A lower bound on the ²S energy of Rh³⁶⁺, starting from three moments of the distance between electrons

In Rh³⁶⁺, N = 9 electrons move around a fixed nucleus of charge Z = 45. In atomic units their nonrelativistic Hamiltonian is H = Σ h_i + Σ 1/r_ij, with h = −½∇² − Z/r and the second sum over the 36 pairs. We bound E, the lowest energy with total spin S = 1/2, orbital angular momentum L = 0 and even parity, in the continuum and not just in a basis set. H conserves those and the z components of S and L, so we fix them all. States and levels of H always mean those of this sector. Working is shown rounded, but the final bounds have been verified in interval arithmetic from the exact integrals. Bounds on E are rounded outwards, and the windows between them come from the printed numbers. Some other working uses unrounded values, so its last digits may not match, and a number printed as zero may only be small.

Shells and pairs
The levels of h are −Z²/2n², which is −1012.5 for the K shell (1s) and −253.125 for the L shell (2s and 2p). Call everything orthogonal to them external, or X. There h ≥ −Z²/18 = −112.5. The lowest occupation of the shells is K²L⁷, with a one-electron energy of −(15/8)Z² = −3796.875. Its only ²S term comes from the configuration 1s² 2s 2p⁶.

The mean of any function of r₁₂ in a pair state is a combination of the direct and exchange radial integrals F^k and G^k of its k-th Legendre component. For Z = 1 these are:
integral | r₁₂ | 1/r₁₂ | 1/r₁₂²
F⁰(1s,1s) | 35/16 | 5/8 | 2/3
F⁰(1s,2s) | 1007/162 | 17/81 | 0.09007
G⁰(1s,2s) | −896/19683 | 16/729 | 512/10935
F⁰(1s,2p) | 2549/486 | 59/243 | 0.08833
G¹(1s,2p) | −896/2187 | 112/2187 | 256/3645
F⁰(2s,2s) | 2167/256 | 77/512 | 4/105
F⁰(2s,2p) | 2001/256 | 83/512 | 17/420
G¹(2s,2p) | −837/256 | 45/512 | 3/56
F⁰(2p,2p) | 1815/256 | 93/512 | 11/210
F²(2p,2p) | −165/256 | 45/512 | 2/21

They scale as 1/Z, Z and Z². Here are the pair states at Z = 45, with the mean number of pairs that the ²S term has in each.
pair | number | integrals | ⟨r₁₂⟩ | ⟨1/r₁₂⟩ | ⟨1/r₁₂²⟩
1s² ¹S | 1 | F⁰ | 0.04861 | 28.12 | 1350
1s2s ¹S | 1/2 | F⁰ + G⁰ | 0.1371 | 10.43 | 277.2
1s2s ³S | 3/2 | F⁰ − G⁰ | 0.1391 | 8.457 | 87.57
1s2p ¹P° | 3 | F⁰ + (1/3)G¹ | 0.1135 | 11.69 | 226.3
1s2p ³P° | 9 | F⁰ − (1/3)G¹ | 0.1196 | 10.16 | 131.5
2s² ¹S | 0 | F⁰ | 0.1881 | 6.768 | 77.14
2s2p ¹P° | 3/2 | F⁰ + (1/3)G¹ | 0.1495 | 8.613 | 118.1
2s2p ³P° | 9/2 | F⁰ − (1/3)G¹ | 0.1979 | 5.977 | 45.80
2p² ¹S | 1 | F⁰ + (2/5)F² | 0.1518 | 9.756 | 183.2
2p² ³P | 9 | F⁰ − (1/5)F² | 0.1604 | 7.383 | 67.50
2p² ¹D | 5 | F⁰ + (1/25)F² | 0.1570 | 8.332 | 113.8
The pairs 2s² ¹S and 2p² ¹S have the same symmetry. The element between them, −G¹(2s,2p)/√3, is 0.04195 for r₁₂ and −2.283 for 1/r₁₂.

The upper bound
Summed over the pairs, the repulsion is 28.12 + (1/2)·10.43 + (3/2)·8.457 + 3·11.69 + 9·10.16 + (3/2)·8.613 + (9/2)·5.977 + 9.756 + 9·7.383 + 5·8.332 = 330.2, so the hydrogenic state has the energy −3466.7. With Z − q in place of Z in its orbitals, it has −(15/8)(Z² − q²) + 7.338(Z − q). That is least at q = 1.96, and gives E ≤ −3473.8. Hydrogenic orbitals with the separate charges 44.6 for 1s, 42.8 for 2s and 41.3 for 2p, made orthogonal in order of n, give E ≤ −3478.0.

A first lower bound
Bazley's inequality says that 1/r₁₂ ≥ Π(Π r₁₂ Π)⁻¹Π for any projector Π on pair states. For each pair we may choose Π according to where the other electrons are, since that commutes with everything that acts on the pair. Take Π to project on the KK, KL or LL pair states, whichever makes the number of K electrons 2. The resulting Hamiltonian conserves the occupation of the shells. With two K electrons, each pair within the K and L shells keeps a repulsion of 1/⟨r₁₂⟩. The exception is 2s² ¹S with 2p² ¹S, whose 2 × 2 matrix has to be inverted. That gives them 5.665 and 7.019, with −1.565 between them. All other pairs keep nothing.

In K²L⁷ the repulsion kept is 20.57 + (1/2)·7.293 + (3/2)·7.187 + 3·8.809 + 9·8.362 + (3/2)·6.690 + (9/2)·5.053 + 7.019 + 9·6.234 + 5·6.370 = 264.4, which gives an energy of −3532.4. In K²L⁶X, the K and L electrons must have spin 0 or 1. Of such terms, 1s² 2s² 2p⁴ ³P keeps the least repulsion, 20.57 + 7.293 + 3·7.187 + 2·8.809 + 6·8.362 + 5.665 + 2·6.690 + 6·5.053 + (1/3)·7.019 + 4·6.234 + (5/3)·6.370 = 204.5. In the same way, each other occupation that occurs in the sector has a floor under its energy.
occupation | one-electron energy ≥ | lowest term | repulsion kept | floor
K²L⁶X | −3656.2 | 1s² 2s² 2p⁴ ³P | 204.5 | −3451.8
K²L⁵X² | −3515.6 | 1s² 2s² 2p³ ⁴S° | 157.4 | −3358.2
KL⁸ | −3037.5 | – | 0 | −3037.5
KL⁷X | −2896.9 | – | 0 | −2896.9
KL⁶X² | −2756.2 | – | 0 | −2756.2
L⁸X | −2137.5 | – | 0 | −2137.5
L⁷X² | −1996.9 | – | 0 | −1996.9
Of the remaining occupations that symmetry doesn't rule out, K²L⁴X³ has the lowest floor, −3258.0.
Every floor is higher, so E ≥ −3532.5.

Spending the spare energy
The other occupations have energy to spare, and we can trade it for more repulsion in the lowest one. Write V = 1/r₁₂, W = Π(Π r₁₂ Π)⁻¹Π and Q = 1 − Π. Bazley's inequality loses Δ = ΠVΠ − W. For any operator Y, expanding (1 − r₁₂Y)†V(1 − r₁₂Y) ≥ 0 gives V ≥ Y + Y† − Y†r₁₂Y. With Y = (1 − τ)W + τVΠ, that is V ≥ ΠVΠ − (1 − τ)²Δ + τ(QVΠ + ΠVQ). The last term takes the pair out of Π, and we remove it by completing a square with any κ > 0:
V ≥ ΠVΠ − (1 − τ)²Δ − τ²σ²/κ − κQ, where σ² = ΠV²Π − (ΠVΠ)².
The best τ is Δκ/(Δκ + σ²), which recovers τΔ. In return, a pair that is outside Π now attracts with strength κ. We use this only where the other electrons' shells are those of K²L⁷ less a pair in Π, with its own κ and τ for KK, KL and LL pairs, and keep Bazley's inequality elsewhere.

For example, 1s2p ³P° has Δ = 10.16 − 1/0.1196 = 1.80 and σ² = 131.5 − 10.16² = 28.3. For small κ a class of pairs recovers about κΔ²/σ². Q can be divided as well. Let a pair with both electrons external pay κ′ in place of κ. If σ′² is the share of σ² that comes from such states, then σ²/κ becomes (σ² − σ′²)/κ + σ′²/κ′. Finding σ′² takes further exact integrals, beyond the three moments. Summed over the pairs:
pairs | Δ | σ² | σ′² | Δ²/σ²
KK | 7.55 | 559 | 388 | 0.10
KL | 28.3 | 631 | 234 | 1.3
LL | 29.9 | 533 | 316 | 1.7

Each other occupation pays for every pair whose removal leaves the same shells as removing a pair from K²L⁷. Its spare energy, the height of its floor above −3532.4, has to cover both that payment and the gain in the bound.
occupation | spare energy | payment
K²L⁶X | 80.7 | 2κ_KL + 6κ_LL
K²L⁵X² | 174.2 | κ′_LL
KL⁸ | 494.9 | 8κ_KK + 28κ_KL
KL⁷X | 635.6 | κ_KK + 7κ_KL
KL⁶X² | 776.2 | κ′_KL
L⁸X | 1395 | 8κ_KK
L⁷X² | 1536 | κ′_KK

The occupation with the least to spare for each payment is K²L⁶X. A unit of its spare energy buys at first 1.3/2 = 0.63 from KL pairs or 1.7/6 = 0.28 from LL pairs, if κ′ = κ. It pays nothing for KK pairs, so only the other occupations limit κ_KK. We optimize the prices in several forms, to two digits, and note which occupation has the least left over.
form | κ_KK | κ_KL | κ_LL | κ′_KK | κ′_KL | κ′_LL | least left over | gain
all equal | 7.9 | 7.9 | 7.9 | 7.9 | 7.9 | 7.9 | K²L⁶X | 17.3
only KK pairs | 61 | 0 | 0 | 61 | 0 | 0 | KL⁸ | 3.4
only KK and KL pairs | 0 | 17 | 0 | 0 | 17 | 0 | KL⁸ | 12.2
only KK and LL pairs | 60 | 0 | 11 | 60 | 0 | 11 | K²L⁶X | 14.7
κ′ = κ in each class | 17 | 12 | 6.2 | 17 | 12 | 6.2 | K²L⁶X | 19.0
all free | 24 | 9.8 | 5.5 | 1500 | 740 | 140 | K²L⁶X | 27.9

The proof
KK pairs: σ²/κ is 171/24 + 388/1500 = 7.38, so take τ = 0.51 ≈ 7.55/(7.55 + 7.38). The loss is 0.49²·7.55 + 0.51²·7.38 = 3.73.
KL pairs: σ²/κ is 397/9.8 + 234/740 = 40.8, so take τ = 0.41 ≈ 28.3/(28.3 + 40.8). The loss is 0.59²·28.3 + 0.41²·40.8 = 16.7.
LL pairs: σ²/κ is 217/5.5 + 316/140 = 41.7, so take τ = 0.42 ≈ 29.9/(29.9 + 41.7). The loss is 0.58²·29.9 + 0.42²·41.7 = 17.4.
So K²L⁷ keeps a repulsion of 330.2 − 37.9 = 292.3, for an energy of −3504.5. After paying, the lowest other floors are −3451.8 − 2·9.8 − 6·5.5 = −3504.4 for K²L⁶X, −3037.5 − 8·24 − 28·9.8 = −3503.9 for KL⁸ and −3358.2 − 140 = −3498.2 for K²L⁵X².

Result
−3504.6 ≤ E ≤ −3478.0. The window of 26.6 is 8.1% of the hydrogenic state's repulsion, where Bazley's inequality alone left 54.5.